Relaxation of a shock in a biased exclusion process with up to 2 particles a site

A particle hops from a site with a to a neighbour with b at rate u(a)v(b) times 9/10 to the right and 1/10 to the left, where u(1…2) = 3, 4 and v(0…1) = 4, 3. Detailed balance makes minus the generator similar to a symmetric H = Σhᵢ on the infinite chain. Bound Δ, the infimum of its positive spectrum over finite changes to the empty chain, the full chain and the kink that is empty on the left and full on the right.

All bounds are rounded outwards (lower ones down, upper ones up). The percentage width comes from the printed bounds, as does the percentage after “at least”, which is rounded down.

By occupations, minus the generator has these nonzero blocks on one bond:
01 10 (and 1 more with this spectrum): [[6,−6], [−54,54]]/5, eigenvalues 0, 12
02 11 20: [[16,−16,0], [−81,90,−9], [0,−144,144]]/10, characteristic polynomial x(25x² − 625x + 3528), eigenvalues 0, 8.61, 16.4
The largest eigenvalue of any block is at most 82/5. The slowest blocks on two bonds are
001 010 100 (and 1 more with this spectrum): [[6,−6,0], [−54,60,−6], [0,−54,54]]/5, eigenvalues 0, 42/5, 78/5
002 011 020 101 110 200 (and 1 more with this spectrum): [[16,−16,0,0,0,0], [−81,102,−9,−12,0,0], [0,−144,160,0,−16,0], [0,−108,0,120,−12,0], [0,0,−81,−108,198,−9], [0,0,0,0,−144,144]]/10, eigenvalues 0, 6.78, 12.4, 13.7, 16.8, …
012 021 102 111 120 201 210: [[24,−12,−12,0,0,0,0], [−108,124,0,−16,0,0,0], [−108,0,124,−16,0,0,0], [0,−81,−81,180,−9,−9,0], [0,0,0,−144,156,0,−12], [0,0,0,−144,0,156,−12], [0,0,0,0,−108,−108,216]]/10, eigenvalues 0, 8.92, 62/5, 13.6, 78/5, …

Upper bounds. A lone particle or hole has the band w(1 − (3/5)cos k), with w = 12, so Δ ≤ 24/5. A kink's sector has exactly one zero mode, so by min–max the second level of any truncation is at least Δ. The configurations …0022…, …001122…, …0010122…, …002022…, …0012122… give [[16,−16,0,0,0], [−81,114,−12,−9,−12], [0,−108,144,0,0], [0,−144,0,176,0], [0,−108,0,0,144]]/10, whose lowest level is about 0.115 and whose second is at most 8.02. A droplet, a few particles in the empty chain or holes in the full one, has no zero mode, so its first level counts. It is taken up to translation, at k = 0. Keeping more and more configurations, and leaving out sectors that repeat a last bound:
sector of | configurations kept | Δ ≤ | seconds, including any abandoned larger truncations
…0022… | 5, 19, 147 | 8.02, 5.36, 4.694 | 0.8
…00122… | 6, 22, 164 | 10.1, 6.60, 5.27 | 0.8
…00200… | 3, 5, 9, 15, 31 | 9.48, 8.88, 8.76, 8.75, 8.75 | 0.05
…002100… | 8, 19, 53, 134, 526 | 11.7, 11.3, 11.2, 11.2, 11.2 | 1

Lower bounds. Let εₘ be the least nonzero level of m consecutive terms with open ends. Terms more than 1 apart commute, so their products are ≥ 0, and ‖h‖ ≤ 82/5. Squaring the block and adding its translates, as Knabe did, then gives Δ ≥ (mεₘ − 82/5)/(m − 1). Gosset and Mozgunov's weights j(m + 1 − j) on the terms give (28/27)(ε₆ − 123/70) at m = 6. More flexibly, a semidefinite program makes Σᵢⱼhᵢhⱼ/(m − |i − j|) − γΣhᵢ/m + Y⊗1 − 1⊗Y ≥ 0 on the block, where Y acts on the excited states of m − 1 terms, within each class of strings that they connect. Over all translates Y cancels and only distant products are missing, so H² ≥ γH and Δ ≥ γ.
m | largest matrix | εₘ ≥ | particles in it | Knabe | Gosset–Mozgunov | unknowns in Y | γ | seconds
2 | 7 | 6.779 | 2 | none | none | 5 | 4.49 | 0.03
3 | 19 | 5.770 | 4 | 0.455 | 85/72 | 57 | 4.58 | 0.07
4 | 51 | 5.374 | 4 | 1.69 | 2.49 | 513 | 4.628 | 0.3
5 | 141 | 5.095 | 6 | 2.26 | 3.01 | 4355 | 4.632 | 19
6 | 393 | 4.962 | 6 | 2.6744 | 3.32 | – | not run | 0.3

What mattered at m = 4. Each version of that inequality is limited by a worst block state (uncertified), whose products at distance 0, 1, … add up to about the best γ, in units of its energy. With Y = 0 it has 11, 39, 39, 11% of its energy on successive terms (averaged over degenerate states), whereas Y forces equal shares.
version | % of its energy in the leading parts of h, by particles n on the bond | products by distance | γ
Y = 0 | n = 2: 52, n = 1: 24, n = 3: 24 | 10.250, −6.485, 0.032, 0.001 | 3.79
no products beyond distance 1 | n = 1: 34, n = 3: 34, n = 2: 32 | 10.935, −6.361 | 4.57
full | n = 1: 35, n = 3: 35, n = 2: 30 | 11.018, −6.403, 0.013, 0.001 | 4.628

So 4.632 ≤ Δ ≤ 4.694, a width of 1.3% of the upper bound. The sector of …0022… therefore has a level at least 2.2% below the lone particle's and hole's bands.